Is there a bond in the 4fσ state of an electron and the charges 1 and 0.5?

An electron in ℝ³ has H = −½Δ − 1/r_A − 0.5/r_B in atomic units, with A and B fixed R apart. In ξ = (r_A+r_B)/R and η = (r_B−r_A)/R, the level that becomes 4f in the united atom, 4fσ, has axial angular momentum m = 0, no node in ξ and 3 nodes in η. With its energy E(R), does W = E + 0.5/R have a well, or dip under its limit at infinite R?

Bounds are rounded outwards (lower ones down, upper ones up), with the well's depth rounded down and distances after "good to" up. The percentage comes from the printed numbers.

1sσ, 2pσ, 3dσ and 4fσ never cross, so at large R they end at −1/2 (n = 1 on A), −1/8 (n = 1 on B), −1/8 (n = 2 on A) and −1/18 (n = 3 on A), 4fσ with parabolic numbers n₁ = 0, n₂ = 2. There W ≈ −1/18 − 9/(2R²) − 36/R³ (uncertified), which attracts at long range through the n = 3 state's dipole in the field of charge 0.5.

With E = −2p²/R², 2r_Ar_B(H−E) is the sum of X = −∂(ξ²−1)∂ + p²(ξ²−1) − 1.5Rξ on ξ > 1 and Y = −∂(1−η²)∂ + p²(1−η²) − 0.5Rη on |η| < 1. X's lowest eigenvalue α and Y's fourth β grow with p and cancel at the level, so 4fσ lies above a trial energy exactly when α + β > 0 there. On Laguerre and Legendre series, X and Y are diagonal plus a sum of squares. Dropping the squares beyond a cut gives exact floors under α and β, and zeroing the coefficients beyond it gives ceilings.
An uncertified scan of the curve suggests three distances, and their energies the trial value W = −0.07, where p² = 0.25R + 0.035R²:
R = 15, p² ≈ 11.625: α ≥ −18.46 and β ≥ 18.66, so α + β ≥ 0.2.
R = 20, p² ≈ 19.000: α ≤ −24.1 and β ≤ 23.6, so α + β ≤ −0.5.
R = 25, p² ≈ 28.125: α ≥ −29.8 and β ≥ 30.1, so α + β ≥ 0.3.
So W is under −0.07 at 20 but above it at 15 and 25, and has a minimum between. Shorter cuts at N Laguerre and L Legendre terms show how many that takes:
N | L | W(15) ≥ | W(20) ≤ | W(25) ≥ | well? | time
2 | 5 | −0.0819 | −0.0658 | −0.1466 | undecided | 8 ms
2 | 7 | −0.0703 | −0.0721 | −0.0741 | undecided | 8 ms
2 | 9 | −0.0689 | −0.0725 | −0.0693 | yes | 8 ms
3 | 11 | −0.0683 | −0.0726 | −0.0688 | yes | 8 ms

Closer triples narrow it. W(19) is at least 0.00019 under W(18) and 0.00019 under W(20). W(19) is at least 3.4×10⁻⁶ under W(18.8) and 1.2×10⁻⁵ under W(19.2). W(18.94) is at least 9.7×10⁻⁸ under W(18.92) and 6.0×10⁻⁸ under W(18.96). So a minimum lies within 0.02 of 18.94, where W ≤ −0.0728.

Here are more enclosures along 4fσ. The kinetic energy T, and W's slope, which the virial theorem gives as −(W+T)/R from unrounded values, are uncertified.
R | E | W + 1/18 | T | slope
11 | [−0.0929, −0.0928] | [0.0081, 0.0083] | 0.135 | −0.0080
15 | [−0.1017, −0.1016] | [−0.0129, −0.0127] | 0.109 | −0.0027
19 | [−0.0992, −0.0991] | [−0.0174, −0.0172] | 0.0724 | 2×10⁻⁵
24 | [−0.0906, −0.0905] | [−0.0143, −0.0141] | 0.0475 | 0.00093
30 | [−0.0810, −0.0809] | [−0.0088, −0.0086] | 0.0405 | 0.00079
47 | [−0.0688, −0.0687] | [−0.0027, −0.0025] | 0.0521 | 0.00013
60 | [−0.0654, −0.0653] | [−0.0016, −0.0014] | 0.0538 | 5.4×10⁻⁵

To cover the gaps between these points, note that the product RE falls as R grows, with slope −T. So a floor under E at R keeps W ≥ −0.09 inwards as far as (RE + 0.5)/(−0.09):
E(60) ≥ −0.0654 gives RW ≥ −3.424, good to 39.
E(39) ≥ −0.0725 gives RW ≥ −2.3275, good to 26.
E(26) ≥ −0.0871 gives RW ≥ −1.7646, good to 19.7.
E(19.7) ≥ −0.0981 gives RW ≥ −1.43257, good to 16.
E(16) ≥ −0.102 gives RW ≥ −1.132, good to 12.6.
E(12.6) ≥ −0.0981 gives RW ≥ −0.73606, good to 8.2.
E(8.2) ≥ −0.0815 gives RW ≥ −0.1683, good to 1.9.
E(1.9) ≥ −0.0708 gives RW ≥ 0.36548, good to 0.
That is 8 steps. W ≥ −0.076 takes 17 steps (0.1 s). W ≥ −0.0732 takes 47 steps (0.3 s).

So the least W for R ≤ 60 is in [−0.0732, −0.0728], a gap of 2.3% of the depth 0.0172 that comes next. 4fσ is bound by at least 0.0172 hartree (0.46 eV) against −1/18. Multiplying both charges by t, at R/t, multiplies E by t² and the repulsion by t³, so it stays bound for t < 1 + 0.0172×18.94/0.5, which is at least 1.65.